Using the spin of an open shell in a 2-RDM bound: 7 electrons in 6 orbitals of the radical anion of selenoformaldehyde with its C–Se bond stretched to 2.60 Å

CH₂Se⁻, the radical anion of selenoformaldehyde (SMILES C=[Se]), with its C–Se bond stretched from 1.84 to 2.60 Å. Its heavy atoms lie in the xy plane. Bond lengths in Å: C–H4 1.08. We keep 7 electrons in 6 atom-centred combinations of ROHF/def2-SVP orbitals of the doublet, and freeze the other 36. They are 1 = sp(C→H4), 2 = s(H4), 3 = sp(C→Se), 4 = p(Se→C), 5 = pz(Se), 6 = p(C).

H = Σ h_pq E_pq + ½ Σ (pq|rs)(E_pq E_rs − δ_qr E_ps), where E_pq = a_p†a_q + b_p†b_q, and a and b annihilate up and down electrons. Our bounds are for this finite model, defined by these rounded integrals, with h_pq = h_qp, (pq|rs) = (qp|rs) = (rs|pq) and all others zero. Repulsion integrals under 3 were replaced by their mean field. All energies are in millihartree.
h11 = −2497, h22 = −1941, h33 = −2447, h44 = −1721, h55 = −1558, h66 = −2208, h12 = −418, h13 = −139, h14 = −16, h15 = −4, h16 = −9, h23 = −72, h24 = −22, h25 = 5, h26 = 2, h34 = −104, h35 = −3, h36 = −18, h45 = −5, h46 = −4
(11|11) = 806, (11|22) = 500, (11|33) = 563, (11|44) = 222, (11|55) = 183, (11|66) = 565, (22|22) = 793, (22|33) = 347, (22|44) = 176, (22|55) = 155, (22|66) = 361, (33|33) = 667, (33|44) = 282, (33|55) = 222, (33|66) = 507, (44|44) = 439, (44|55) = 373, (44|66) = 222, (55|55) = 412, (55|66) = 185, (66|66) = 552
(12|12) = 16, (13|13) = 49, (16|16) = 59, (23|23) = 9, (26|26) = 6, (34|34) = 8, (36|36) = 50, (45|45) = 25
(11|12) = 8, (11|13) = 26, (11|14) = 12, (11|15) = −9, (11|34) = −13, (11|36) = −12, (11|46) = 6, (22|12) = 25, (22|13) = 21, (22|14) = 8, (22|15) = −5, (22|23) = −34, (22|24) = −5, (22|26) = −16, (22|35) = 3, (22|36) = −12, (22|45) = 5, (33|12) = −18, (33|13) = 21, (33|16) = −16, (33|23) = 24, (33|26) = 6, (44|12) = −4, (44|13) = 5, (44|14) = −5, (44|16) = −7, (44|23) = 11, (44|46) = −3, (55|13) = 4, (55|14) = −4, (55|16) = −5, (55|23) = 8, (55|34) = −4, (66|12) = −8, (66|13) = 5, (66|14) = 7, (66|15) = −4, (66|16) = 16, (66|23) = 12, (66|26) = 7, (66|34) = −5, (66|36) = 16, (66|46) = 7
(12|13) = 5, (12|23) = −4, (12|36) = −3, (13|14) = −4, (13|16) = −6, (13|23) = −5, (13|26) = −4, (13|36) = −7, (13|45) = 4, (16|23) = −3, (16|26) = 4, (16|36) = 22, (16|46) = 3, (23|36) = 3, (26|36) = 5

How cheaply can we narrow the window on the energy E of the lowest doublet, and how much comes from its spin alone? The variational 2-RDM (two-electron reduced density matrix) lower bound, or bootstrap, is a semidefinite program. Its unknowns are the one- and two-body moments (expectation values), and it minimizes ⟨H⟩ under conditions that the true state meets. The moments that it finds, the minimizer, need not be those of any state. They can be taken real, and averaged over spin rotations. For an open shell, averaging over rotations makes the program smaller but the bound weaker. We start with the sum rules ⟨N⟩ = 7, ⟨E_pq N⟩ = 7⟨E_pq⟩ and ⟨S²⟩ = ¾, and with ⟨O†O⟩ ≥ 0 for every O that removes two electrons (the P condition), adds two (Q) or moves one (G). Our plan from the start is to take the state with Sz = S in place of the average over rotations. In the first step we compare that with some cheap conditions, and then we set a target for the gap. At each later step we try further conditions, going on to larger ones, up to a limit, if none gains much. We shortlist them by their results, and from that list keep the cheapest that meets the target, or else the cheapest that gains at least three quarters as much as the best.

For orbital 1, say, α1 = a1†a1, β1 = b1†b1, α1′ = 1 − α1, n1 = E11, m1 = 2 − n1, q1 = n1 − 1, S1 is its spin, and s1 projects on single occupation. A configuration lists the number of electrons in each orbital. The upper bound comes from a trial state, here the lowest doublet eigenvector, at −8545.66. Its main configurations, with their weights rounded down, are 111121 38.7%, 201121 16.7%, 112021 14.6%, 021121 11.0%, 202021 5.2%, 022021 5.1%. Numbers are computed in floating point unless they are called proved. Proved bounds are rounded outwards. Unproved energies and gains can be off by 1 in their last digit, as we round them so that they add up. Working uses the printed numbers, an expectation value given without working uses the unrounded moments, and a 0 may be a small number rounded.

Step 1. P, Q and G give −8554.17, which leaves a gap of 8.51. We show a few of the moments, rounded, in units of 10⁻⁴. We mostly pick ones that differ a lot from the trial state's, or that a test below depends on.
moment | meaning | trial state | minimizer
m5 | holes in pz(Se) | 38 | 246
S1·S6 | spin correlation of sp(C→H4) and p(C) | 275 | 480
S2·S6 | spin correlation of s(H4) and p(C) | −287 | −501
S3·S4 | spin correlation of sp(C→Se) and p(Se→C) | −4818 | −4986
S3·S6 | spin correlation of sp(C→Se) and p(C) | 852 | 1049
E31 | an electron from sp(C→H4) to sp(C→Se) | 499 | 489
E31² | a pair from sp(C→H4) to sp(C→Se) | −54 | −155
Against the trial state, the minimizer changes the terms of H that move no electrons by −11.4. Among the others, it saves most on moving an electron from sp(C→H4) to sp(C→Se) (−0.6), then a pair from sp(C→H4) to sp(C→Se) (−0.5), then a pair from pz(Se) to p(Se→C) (−0.4).

To find the numbered tests, we scan thousands of simple inequalities and equations at the minimizer, and pick a few that it breaks, favouring short ones with a large estimated gain.

(1) W = 5 S3·S4 − 3 S3·S6 vanishes unless sp(C→Se) has an unpaired electron. If only orbital 4 has one too, W ≥ −15/4, and if only 6 has, W ≥ −¾. If both have, W is ½ in the quartet and −4 or 3 in the doublets. So W ≥ −4 s3.
⟨4 s3 + 5 S3·S4 − 3 S3·S6⟩ = 4(6776) + 5(−4986) − 3(1049) = −973, which is impossible. The trial state gives 173.

Erdahl's T1 condition is ⟨O†O + OO†⟩ ≥ 0 for any sum O of products of three annihilators. The three-body terms cancel.
(2) This tests the spins and occupations of sp(C→Se), p(Se→C) and p(C) with the T1 operators u = a3a4b6, v = b3a4a6 and w = a3b4a6, writing (u,v) for ⟨u†v + vu†⟩.
(u,u) = ⟨α3α4β6 + α3′α4′β6′⟩ = ⟨¼ + ¼ q3q4 + ¼ q3q6 + ¼ q4q6 + ⅓ S3·S4 − ⅓ S3·S6 − ⅓ S4·S6⟩ = 2500 + ¼(−3070) + ¼(−165) + ¼(113) + ⅓(−4986) − ⅓(1049) − ⅓(−1083) ≈ 69
(v,v) = ⟨β3α4α6 + β3′α4′α6′⟩ = ⟨¼ + ¼ q3q4 + ¼ q3q6 + ¼ q4q6 − ⅓ S3·S4 − ⅓ S3·S6 + ⅓ S4·S6⟩ = 2500 + ¼(−3070) + ¼(−165) + ¼(113) − ⅓(−4986) − ⅓(1049) + ⅓(−1083) ≈ 2671
(w,w) = ⟨α3β4α6 + α3′β4′α6′⟩ = ⟨¼ + ¼ q3q4 + ¼ q3q6 + ¼ q4q6 − ⅓ S3·S4 + ⅓ S3·S6 − ⅓ S4·S6⟩ = 2500 + ¼(−3070) + ¼(−165) + ¼(113) − ⅓(−4986) + ⅓(1049) − ⅓(−1083) ≈ 4092
(u,v) = ⟨−a3†b6†b3a6⟩ = ⟨⅔ S3·S6⟩ = ⅔(1049) ≈ 699
(u,w) = ⟨−a4†b6†b4a6⟩ = ⟨⅔ S4·S6⟩ = ⅔(−1083) = −722
(v,w) = ⟨−a3†b4†b3a4⟩ = ⟨⅔ S3·S4⟩ = ⅔(−4986) = −3324
For O = 3u − 2v − w, (O,O) = 9(69) + 4(2671) + 4092 − 12(699) − 6(−722) + 4(−3324) = −1955, which is impossible. The trial state gives 479.

T2 is like T1, but for products of a creator followed by two annihilators. Braces limit O to some orbitals. Three sets in braces give the orbitals for each of O's three factors. Doublet or quartet limits O to that spin. We can ask that a few orbitals have a positive reduced density matrix, with only the electron numbers and spins that the other orbitals can complete. Its higher moments are new unknowns, shared with any other condition on those orbitals.
A condition's cost is its number of Lagrange multipliers: one for an equation or inequality, and r(r + 1)/2 for each spin block with r rows, which makes 2034 for P, Q and G. Its least eigenvalue is that of its matrix at the current minimizer, in the moments' units, with a row for each distinct product of operators. Its gain is the rise in the bound when we add it and solve again. A density matrix has a row for each allowed state. Higher moments are chosen to make the least eigenvalue as large as possible, even where kept conditions share them.
Instead of averaging over rotations, we can take the member |ψ⟩ of the multiplet with Sz = S. Its up and down moments are then separate unknowns, the sum rules say that N↑ − 4, N↓ − 3 and S₊ = Σ a_p†b_p annihilate it, and each block has one change in Sz instead of one spin.
To search for good orbitals for a type of condition, we estimate the gains of many choices, solve with up to three of the most promising, and list the best. Other candidates may just take the orbitals of a numbered test. In all we solve with 13 conditions, and list 8.
condition | cost | least eigenvalue | gain
(2) with any coefficients | 6 | −141 | 0.61
density matrix of {3,4,6} | 104 | −21 | 2.71
(2) for every choice of orbitals | 120 | – | 0.61
T1 on {1,3,4,6} | 220 | −203 | 1.47
density matrices of {1,2,6}, {3,4,5} and {3,4,6} | 312 | −21 | 3.77
T2 on {3,4,6}†{2,3}{4,6} | 378 | −195 | 1.52
quartet T2 on {1,2,3,4,6} | 1275 | −115 | 3.21
P, Q and G for Sz = S | 5772 | – | 5.21
Taking Sz = S gains most in this table, but we put a low cap on the others' cost. Adding all of T1 instead would gain 5.93 at a cost of 2695. As planned, we take Sz = S from now on, and the gap falls to 3.30. We set a target of 0.7.

Step 2.
moment | meaning | trial state | minimizer
m5 | holes in pz(Se) | 38 | 216
q4q6 | excess electrons in p(Se→C) times excess electrons in p(C) | −15 | 71
α5 − β5 | spin density of pz(Se) | 0 | 155
α6 − β6 | spin density of p(C) | 9602 | 9453
E63 | an electron from sp(C→Se) to p(C) | 643 | 733

The negative eigenvalues of the whole T1 matrix, over spin orbitals, add up to −1210 in those units, with most weight on products of the orbitals 445 (8%), 126 (8%), 123 (6%) and 124 (6%). Those of T2 add up to −6049, led by 4†36 (4%), 3†45 (4%), 4†34 (3%) and 4†12 (3%).

(3) In a doublet, the spins of sp(C→H4) and s(H4) are correlated equally along every axis, since 3 S1z S2z − S1·S2 has spin 2, which can't couple ½ to ½.
⟨3 S1z S2z − S1·S2⟩ = ⟨½ α1α2 − ½ β1α2 − ½ α1β2 + a1†b2†b1a2 + ½ β1β2⟩ = ½(36) − ½(2718) − ½(3130) + 2894 + ½(13) = −5.5, which is impossible.

(4) This tests the amplitude for moving an electron from sp(C→Se) to p(Se→C) with the T2 operators u = a4†b3b6 and v = a4†b4b6.
(u,u) = ⟨β3α4′β6 + β3′α4β6′⟩ = ⟨α4 − β3α4 + β3β6 − α4β6⟩ = 3548 − 2808 + 40 − 240 = 540
(v,v) = ⟨α4′β4β6 + α4β4′β6′⟩ = ⟨α4 − α4β4 − α4β6 + β4β6⟩ = 3548 − 664 − 240 + 122 = 2766
(u,v) = ⟨−b4†b3α4 + b4†b3β6⟩ = −1304 + (−25) = −1329
For O = 2u + v, (O,O) = 4(540) + 2766 + 4(−1329) = −390, which is impossible. The trial state gives 84.

T2′ extends T2 by letting each of its two squares add its own single annihilators, on any of the same orbitals, to O. Spin-resolved P, Q and G count only the part of O|ψ⟩ whose spin equals its Sz = M ≥ 0. With O′ = [S₊, O] and O″ = [S₊, O′], its squared norm is ⟨O†O⟩ − ⟨O′†O′⟩/(2M + 2) + ⟨O″†O″⟩/(2(2M + 2)(2M + 3)). The quadrupole sum rules say that all two-body operators of spin 2 have zero expectation in a doublet.
We solve with 15 conditions, and list 11.
condition | cost | least eigenvalue | gain
T2 on {4}†{6}{3,4} | 48 | −80 | 0.24
T2 on {1,2} | 116 | 16 | 0.00
quadrupole sum rules | 120 | – | 0.50
density matrix of {3,4,6} | 218 | – | 0.34
T1 on {1}{2,6}{1,3,4,6} | 372 | −33 | 0.37
spin-resolved Q | 786 | −26 | 0.13
spin-resolved P | 786 | −17 | 0.11
density matrices of {1,2,3}, {1,2,6}, {3,4,5} and {3,4,6} | 872 | – | 1.23
T2′ on {3,4}†{2,5}{3,4} | 1128 | −92 | 0.40
T2 on {3,4,5}†{3,4}{3,4,5} | 1212 | −89 | 0.36
spin-resolved G | 3294 | −76 | 0.84
We keep the density matrices of {1,2,3}, {1,2,6}, {3,4,5} and {3,4,6}, and the gap falls to 2.07.

Step 3.
moment | meaning | trial state | minimizer
m5 | holes in pz(Se) | 38 | 93
α5 − β5 | spin density of pz(Se) | 0 | 31
α6 − β6 | spin density of p(C) | 9602 | 9551
S2·S4 | spin correlation of s(H4) and p(Se→C) | 107 | 158
E31² | a pair from sp(C→H4) to sp(C→Se) | −54 | −132

The negative eigenvalues of T1 add up to −580, led by 126 (8%), 124 (8%), 123 (7%) and 346 (5%). Those of T2 add up to −2855, led by 4†12 (3%), 3†12 (3%), 1†12 (2%) and 2†12 (2%).

(5) In a doublet, the spins of sp(C→Se) and p(Se→C) are correlated equally along every axis, since 3 S3z S4z − S3·S4 has spin 2, which can't couple ½ to ½.
⟨3 S3z S4z − S3·S4⟩ = ⟨½ α3α4 − ½ β3α4 − ½ α3β4 + a3†b4†b3a4 + ½ β3β4⟩ = ½(299) − ½(2779) − ½(3986) + 3201 + ½(57) = −3.5, which is impossible.

We solve with 19 conditions, and list 12.
condition | cost | least eigenvalue | gain
T2 on {1,2} | 116 | 17 | 0.00
quadrupole sum rules | 120 | – | 0.16
density matrix of {1,2,4} | 218 | – | 0.11
T1 on {1}{2,3,6}{1,2,3,6} | 252 | −8.7 | 0.10
density matrices of {1,2,4}, {1,3,6} and {2,5,6} | 654 | – | 0.15
spin-resolved Q | 786 | −21 | 0.09
spin-resolved P | 786 | −6.6 | 0.04
T2 on {1,3,4,6}†{2}{1,2,3} | 884 | −4.7 | 0.02
T2′ on {3,4,6}†{2}{1,2,5} | 1164 | −7.8 | 0.02
T1 on {1,2,3,4,6} | 2660 | −26 | 0.74
T2′ on {1,2,3,4}†{2,6}{1,2,6} | 3126 | −10 | 0.09
spin-resolved G | 3294 | −28 | 0.33
We keep T1 on {1,2,3,4,6}, and the gap falls to 1.33.

Step 4.
moment | meaning | trial state | minimizer
m5 | holes in pz(Se) | 38 | 100
α5 − β5 | spin density of pz(Se) | 0 | 30
α6 − β6 | spin density of p(C) | 9602 | 9558
S2·S4 | spin correlation of s(H4) and p(Se→C) | 107 | 147
E15 | an electron from pz(Se) to sp(C→H4) | 371 | 477
Against the trial state, the minimizer changes the terms of H that move no electrons by −1.14. Among the others, it saves most on moving an electron from pz(Se) to sp(C→H4) (−0.43), then a pair from sp(C→H4) to sp(C→Se) (−0.24), then a pair from pz(Se) to p(Se→C) (−0.17).

The negative eigenvalues of T1 add up to −329, led by 124 (9%), 125 (8%), 126 (8%) and 123 (7%). Those of T2 add up to −1754, led by 4†12 (3%), 2†12 (3%), 1†12 (3%) and 3†12 (3%).

(6) In a doublet, the spins of p(Se→C) and pz(Se) are correlated equally along every axis, since S4·S5 − 3 S4z S5z has spin 2, which can't couple ½ to ½.
⟨S4·S5 − 3 S4z S5z⟩ = ⟨½ α4α5′ − ½ β4α5′ − ½ α4β5′ − a4†b5†b4a5 + ½ β4β5′⟩ = ½(30) − ½(29) − ½(58) − 1 + ½(50) = −4.5, which is impossible.

We solve with 14 conditions, and list 10.
condition | cost | least eigenvalue | gain
quadrupole sum rules | 120 | – | 0.11
spin-resolved P | 786 | −2.7 | 0.02
spin-resolved Q | 786 | −7.2 | 0.03
density matrices of {1,2,4}, {1,2,5}, {1,3,4} and {2,5,6} | 872 | – | 0.21
T1 on {1,2}{1,2,3}{1,2,4,5} | 926 | −12 | 0.15
T2 on {2,5,6} | 1422 | −1.9 | 0.00
T1 on {1,2,3,4,5} | 2660 | −18 | 0.29
spin-resolved G | 3294 | −27 | 0.18
T1 on {2,3,4}{1,2,3,5}{1,3,4,6} | 5782 | −18 | 0.62
T2′ on {1,2,3,4,5,6}†{1,2,3}{1,2,3} | 7482 | −11 | 0.22
We keep T1 on {2,3,4}{1,2,3,5}{1,3,4,6}, and the gap falls to 0.71.

Step 5.
moment | meaning | trial state | minimizer
m5 | holes in pz(Se) | 38 | 82
α5 − β5 | spin density of pz(Se) | 0 | 17
α6 − β6 | spin density of p(C) | 9602 | 9570
S5·S6 | spin correlation of pz(Se) and p(C) | 0 | −12
E45² | a pair from pz(Se) to p(Se→C) | −329 | −387

The negative eigenvalues of T1 add up to −57, led by 334 (13%), 125 (12%), 346 (12%) and 344 (8%). Those of T2 add up to −567, led by 4†12 (4%), 2†12 (4%), 4†34 (3%) and 3†34 (3%).

(7) In a doublet, the spins of s(H4) and p(C) are correlated equally along every axis, since 3 S2z S6z − S2·S6 has spin 2, which can't couple ½ to ½.
⟨3 S2z S6z − S2·S6⟩ = ⟨½ α2α6 − ½ β2α6 − ½ α2β6 + a2†b6†b2a6 + ½ β2β6⟩ = ½(4326) − ½(4713) − ½(90) + 198 + ½(68) = −6.5, which is impossible.

We solve with 10 conditions, and list 8.
condition | cost | least eigenvalue | gain
quadrupole sum rules | 120 | – | 0.07
spin-resolved P | 786 | −0.22 | 0.00
spin-resolved Q | 786 | −2.1 | 0.02
T2 on {1,2,3} | 1422 | 5.1 | 0.00
T1 on {1,2,3,4,5} | 2660 | −4.5 | 0.02
spin-resolved G | 3294 | −8.6 | 0.06
T2 on {1,2,3,4}†{1,2,3}{1,2,3,4} | 7740 | −4.2 | 0.03
all of T1 | 8610 | −8.8 | 0.19
The last addition has cut the gain of T1 on {1,2,3,4,5} from 0.29 to 0.02. We keep the quadrupole sum rules, and the gap falls to 0.64.

That meets the target. All three spin-resolved conditions and the quadrupole sum rules, in place of our additions, would leave 2.22. Leaving out each addition in turn would lose 0.02, 0.07, 0.58 and 0.07. So the density matrices of {1,2,3}, {1,2,6}, {3,4,5} and {3,4,6}, the costliest that the target can spare, could now be dropped, which would save 872 and leave a gap of 0.66. For comparison, P, Q and G for Sz = S would leave 0.53 with all of T1 at a cost of 8610, or 0.02 with all of T2′ at a cost of 109632.

For the conditions that we kept, the Lagrange multipliers write H as a constant plus terms with nonnegative expectation values (a sum-of-squares certificate, too long to print). Rounding them and the trial state, checking in exact arithmetic and rounding the result outwards proves −8546.31 ≤ E ≤ −8545.65.
Evaluating the certificate in the trial state shows where the remaining gap is, rounded so as to add up: 0.01 in P, 0.08 in Q, 0.27 in G, 0.05 in the density matrices of {1,2,3}, {1,2,6}, {3,4,5} and {3,4,6}, 0.04 in T1 on {1,2,3,4,6} and 0.19 in T1 on {2,3,4}{1,2,3,5}{1,3,4,6}. The other condition has under 0.01.